Two equal rooms joined by two doors

The hard box 0 < x < 14, 0 < y < 5 has a thin hard wall at x = 7, open for 0 < y < 2 and 3 < y < 4. Bound the lowest levels of the continuum −∇².

Bounds, including those on the lowest level's shift, are rounded outwards (lower ones down, upper ones up). Gaps and the shift come from the printed numbers.

Without the wall, the first levels are 221π²/4900 = 0.4451 and 74π²/1225 = 0.596205. With the doors shut, the first is 74π²/1225 = 0.596205. At energy E, the mode sin qy with q = mπ/5 has κ = √(q² − E), and with unit value at the wall and zero at both ends, its slope drops there by D = 2κ coth 7κ.

Weinstein's method lowers the levels by relaxing ψ = 0 on the wall to the single condition ∫gψ dy = 0. Take g = 12 on (2, 2.25), 6 on (2.25, 2.75), 10 on (2.75, 3), 7 on (4, 4.25) and 1 on (4.25, 5), so that G = ∫g sin qy dy = [12 cos(2q) − 6 cos(9q/4) + 4 cos(11q/4) − 10 cos(3q) + 7 cos(4q) − 6 cos(17q/4) − cos(5q)]/q. At E = 0.573:

m | κ | D | G | G²/D ≤
1 | 0.42216i | −4.475 | 9.417 | −19.81
2 | 1.003 | 2.006 | −1.655 | 1.37
3 | 1.7263 | 3.453 | −4.858 | 6.84
4 | 2.3966 | 4.793 | −2.311 | 1.12
5 | 3.049 | 6.098 | 5.948 | 5.81
6 | 3.693 | 7.386 | 0.222 | 0.01
7 | 4.3326 | 8.665 | −2.649 | 0.81
8 | 4.969 | 9.938 | 0.752 | 0.06
9 | 5.604 | 11.21 | −1.851 | 0.31
10 | 6.237 | 12.47 | 1.273 | 0.13

The later terms add at most 2.56, for a total of at most −0.79. A negative total means that the constraint removes the one level below E, so λ₁ ≥ 0.573. From above, let ψ solve −∇²ψ = Eψ in each room. Across the doors it is piecewise linear, with 0 at the ends and 5 at 1, 6 at 1.5 and 4 at 3.5. Its transform is F = [3 sin(q) + 14 sin(3q/2) − 12 sin(2q) − 8 sin(3q) + 16 sin(7q/2) − 8 sin(4q)]/q². At E = 0.58:

m | κ | D | F | F²D ≤
1 | 0.430367i | −6.634 | 5.8524 | −227.2
2 | 0.99957 | 1.99914 | 3.931495 | 31.0
3 | 1.7243 | 3.449 | 4.579 | 72.4
4 | 2.395 | 4.790 | 1.812 | 15.8
5 | 3.048 | 6.096 | −3.040 | 56.4
6 | 3.692 | 7.384 | −0.640 | 3.1
7 | 4.332 | 8.664 | 0.117 | 0.2
8 | 4.9685 | 9.937 | −0.396 | 1.6
9 | 5.603 | 11.21 | 1.446 | 23.5
11 | 6.869 | 13.74 | −0.968 | 12.9

The modes that the table skips have F = 0. The later terms add at most 7.0, for a total of at most −3.3. This has the sign of ∫|∇ψ|² − Eψ², so λ₁ ≤ 0.58. With several functions of each kind the sums become matrices, whose negative eigenvalues count the levels. The first row below starts afresh, with a constant g on each piece of wall and a single hat function in each door, and later rows subdivide these, most finely near the wall's tips. Levels that the first row already fixes to within 0.05% are left out.

functions g, ψ | λ₁ | λ₃ | λ₅ | λ₁'s gap/shift | time
2, 2 | 0.571 to 0.583 | 1.098 to 1.142 | 1.682 to 1.740 | 58% | 0.1 s
7, 6 | 0.5740 to 0.5776 | 1.107 to 1.122 | 1.717 to 1.728 | 18% | 0.2 s
14, 13 | 0.57518 to 0.57608 | 1.112 to 1.116 | 1.721 to 1.724 | 4.4% | 0.3 s
31, 30 | 0.575568 to 0.575641 | 1.113 to 1.115 | 1.721 to 1.723 | 0.36% | 0.5 s

The shift of λ₁ from the shut room is 0.02056 to 0.02064, and the table divides by the first. This shift is also the splitting from the lowest odd state, since that ignores the doors.